The kinetic energy of carbonyl sulfide from density matrices under an energy cap

Carbonyl sulfide, OCS, is linear, in the order O–C–S along z. It has O–C = 1.16 Å and C–S = 1.57 Å. Ĥ is the Coulomb Hamiltonian of 10 electrons (20 more are frozen) in 9 orbitals: 2π⁴ 9σ² 3π⁴ of Hartree–Fock (RHF) in cc-pVDZ, and the 4 virtual combinations closest to the STO-3G space. Its rounded integrals define a finite-basis problem, not the continuum one. Energies are in mEh, with totals counted from E(RHF) = −510.290 Eh. The Fock levels are 2π −657 (60% on O), 9σ −632 (73% on S), 3π −417 (78% on S), 4π 207 (60% on C), 10σ 384 (51% on S) and 11σ 1003 (53% on C). Percentages are uncertified weights of orbitals on atoms and, below, of vectors in excitations i → a of the RHF determinant (only the largest are listed).

ψ is the lowest of 1386 ¹A₁ states (in C₂v), and A is the kinetic energy, ½Σp² over the 10 active electrons (in Eh). Operators are projected on these states. Enclose ⟨A⟩ in ψ by semidefinite programs over the 504 elements of the one- and two-electron density matrices, given the electron number N, the spin S and an upper bound U on the energy. Bounds are rounded outwards. Widths are taken from the printed bounds; other table entries, intermediate steps and diagnostics use unrounded values.

The one-electron matrix of A has the rounded eigenvalues 1.3 (×2), 1.97 (×2), 2.2, 3.14 (×2), 3.82, 4.9. Filling the unrounded ones from either end with 5 pairs gives A₋ = 17.5 ≤ A ≤ A₊ = 34.5. Shell by shell, RHF gives 4×1.853 (2π) + 2×2.214 (9σ) + 4×1.809 (3π) ≈ 19.1. Every state has ⟨O†O⟩ ≥ 0 for O ~ aa (D), a†a† (Q) and a†a (G), and ⟨O†O + OO†⟩ ≥ 0 for aaa (T1) and a†aa (T2). For O ~ a†a that keep its spin and spatial symmetry, the eigenstate ψ also obeys 9 Brillouin equations ⟨[Ĥ, O]⟩ = 0 (B) and, being the lowest, stability, ⟨[O†, [Ĥ, O]]⟩ ≥ 0 (St). So ⟨A⟩ lies between the extremes of A over all density matrices that pass these tests and have ⟨Ĥ⟩ ≤ U; no gap is needed. With U = −94.34, from full CI, verified dual solutions give these intervals, whose widths are in units of 0.0349, the distance from RHF's 19.0749 to the uncertified true 19.1098:
conditions | largest block | seconds | energy ≥ | ⟨A⟩ | width
D and occupations ≤ 2 | 18 | 0.72 | −5661 | [17.5, 34.3] | 480
DQ | 18 | 0.91 | −670 | [18.1, 26.6] | 240
DQG | 27 | 2.2 | −107 | [18.84, 19.48] | 18
DQG + B | 27 | 2.2 | −107 | [19.04, 19.33] | 8.3
DQG + T1 + T2 | 189 | 84 | −94.94 | [19.04, 19.19] | 4.3
DQG + T1 + T2 + B | 189 | 78 | −94.94 | [19.090, 19.140] | 1.4

B removes 55% of the DQG width. It cannot raise the energy bound, since the relaxed set is closed under orbital rotations. T1 and T2 take the distance from that bound to U from 12.66 to 0.6, for which a square-root law predicts a width of 0.64×√(0.6/12.66) ≈ 0.14; it is 0.15. Keeping occupations between 0 and 2, DQG + B gives [19.03, 19.40] without D, [19.02, 19.50] without Q and [18.8, 26.6] without G.

On states of this N and S, with the squares O†O sorted by O's spin, the DQG certificates read, with rounded multipliers, A − 18.84 ⪰ 0.0111(U − Ĥ) + squares, whose mean in ψ includes 67% from singlet G, 12% from triplet Q and 9.3% from triplet G; and 19.48 − A ⪰ 0.0140(U − Ĥ) + squares, whose mean in ψ includes 57% from singlet G, 15% from singlet Q and 11% from singlet D. DQG's extreme one-electron density matrices (uncertified) differ most in:
element | of A | at the minimum | in ψ | at the maximum
2π–4π | 0.69 | −0.137 | −0.040 | 0.043
9σ–10σ | 0.1 | −0.030 | 0.005 | 0.051
3π–4π | 0.05 | −0.038 | −0.016 | 0.009
10σ | 3.82 | 0.018 | 0.016 | 0.050
The minimum has |⟨[Ĥ, O]⟩| = 210 for the rotation of 2π into 4π, and a violated doublet T2 condition, led by a†(2π) a(2π) a(4π). The maximum has |⟨[Ĥ, O]⟩| = 190 for the rotation of 2π into 4π, and a violated doublet T2 condition, led by a†(2π) a(2π) a(4π).

Looser caps give these intervals, beside the extremes over genuine states under the same cap:
cap U | all ¹A₁ states (uncertified) | DQG | DQG + B | DQG + B + St
none | – | [17.5, 34.5] | [18.9, 33.7] | [18.9, 31.2]
0 (RHF) | [18.4, 20.1] | [18.3, 20.3] | [18.99, 19.92] | [18.99, 19.92]
−85.0 (CISD) | [18.86, 19.38] | [18.75, 19.60] | [19.02, 19.40] | [19.02, 19.40]
−94.34 (full CI) | [19.101, 19.119] | [18.84, 19.48] | [19.04, 19.33] | [19.04, 19.33]

Under the RHF and CISD caps, DQG + B gives a narrower interval than perfect knowledge of which density matrices belong to states would. With no cap, B and St leave 72% of DQG's interval, and B alone 87%. The RHF value, 19.0749, is first excluded by DQG + T1 + T2 + B, and that proves that correlation in this space raises ⟨A⟩ by 0.015 to 0.066 Eh.